Local energies of the cluster–Ising chain in a field

Each site n ∈ ℤ has a spin ½, with Pauli matrices Xₙ, Yₙ, Zₙ, and

H = Σₙ [−ZₙXₙ₊₁Zₙ₊₂ − 0.5 ZₙZₙ₊₁ − Xₙ].

Bound the ground-state energy per site, e, by Barta's inequality with Jastrow functions.

Bounds are rounded outwards (lower ones down, upper ones and ⟨H⟩ up), but a fraction's decimal after ≈ is rounded to the nearest. Gaps come from the printed bounds.

No off-diagonal element in the z basis is positive. The ground state is then nonnegative, so for any ψ > 0, e is an average of the local energy Hψ/ψ per site over configurations, and at least its minimum.

For ψ = 1 the local energy is −2.5 on the repeated pattern ↑, −1.5 on ↑↓, −0.5 on ↑↑↓ and −1 on ↑↑↑↓, and a search of all patterns finds nothing lower than −2.5.

For ψ = Πₙ u^((1/2) ZₙZₙ₊₁), lowering Zₙ multiplies ψ by u^(−Zₙ₋₁ − Zₙ₊₁) (with the values before the move).

pattern | local energy | at u = 9/8
↑ | −0.5 − 2u⁻² | −2.0802
↑↓ | 0.5 − 2u² | −2.0313
↑↑↓ | 1/6 − (2/3)u² | −0.6771
↑↑↑↓ | −0.5(u⁻² + u²) | −1.0279

Each piece of the local energy depends on at most three consecutive spins, so a configuration is a path through overlapping words, and the lowest is a cycle. The table shows a few, including the lowest from a search of them all, the pattern ↑, so e ≥ −337/162 ≈ −2.0802. In units of 1/2592, the pieces that depend on a word's last spin and on none later add up to −5392 on ↑↑↑, 1296 on ↑↑↓, −5265 on ↑↓↑, −1296 on ↑↓↓, −1296 on ↓↑↑, −5265 on ↓↑↓, 1296 on ↓↓↑, −5392 on ↓↓↓. Each is at least −5392.

For ψ = Πₙ u^((1/2) (ZₙZₙ₊₁ + ZₙZₙ₊₂)), lowering Zₙ multiplies ψ by u^(−Zₙ₋₂ − Zₙ₋₁ − Zₙ₊₁ − Zₙ₊₂).

pattern | local energy | at u = 6/5
↑ | −0.5 − 2u⁻⁴ | −1.4645
↑↓ | −1.5 | −1.5000
↑↑↓ | 1/6 − (2/3)u⁴ | −1.2157
↑↑↑↓ | −0.5 − 0.5u⁴ | −1.5368

With words of five spins, the search finds no cycle below the pattern ↑↑↑↓, so e ≥ −1.5368.

A matrix-product state of bond dimension 32 gives e ≤ −1.402. Each row below optimizes one factor for every product of z components of its type and of even degree. The factors printed above were simplified, so a row of the same type can do better. A gap is the distance to −1.402 as a fraction of |e| ≈ 1.402.

products | factors | e ≥ | gap | some lowest patterns | ⟨H⟩ in ψ | time
pairs, distance ≤ 1 | 1 | −2.062 | 47% | ↑, ↑↓ | −1.046 | 0.01 s
pairs, distance ≤ 2 | 2 | −1.50001 | 7.0% | ↑, ↑↓, ↑↑↑↓ | −1.202 | 0.01 s
pairs, distance ≤ 3 | 3 | −1.50001 | 7.0% | ↑, ↑↓, ↑↑↑↓ | −1.207 | 0.01 s
pairs, distance ≤ 4 | 4 | −1.473 | 5.1% | ↑, ↑↓, ↑↑↑↑↑↓ | −1.198 | 0.02 s
pairs, distance ≤ 5 | 5 | −1.473 | 5.1% | ↑, ↑↓, ↑↑↑↑↑↓ | −1.199 | 0.02 s
pairs, distance ≤ 6 | 6 | −1.468 | 4.7% | ↑, ↑↑↑↓, ↑↑↑↑↓ | not computed | 0.05 s
degree ≤ 4, distance ≤ 5 | 15 | −1.433 | 2.2% | ↑, ↓, ↑↓ | −1.198 | 0.07 s
degree ≤ 4, distance ≤ 6 | 26 | −1.415 | 0.93% | ↑, ↓, ↑↓ | not computed | 0.2 s

So local energies and that state give −1.415 ≤ e ≤ −1.402. The lower bound comes from the optimized factors of the row “degree ≤ 4, distance ≤ 6”, by a separate certificate that is not printed. For comparison, locally translation-invariant density matrices on six spins give e ≥ −1.433 (0.1 s), a gap of 0.031, which is 2.4 times wider than the 0.013 of local energies.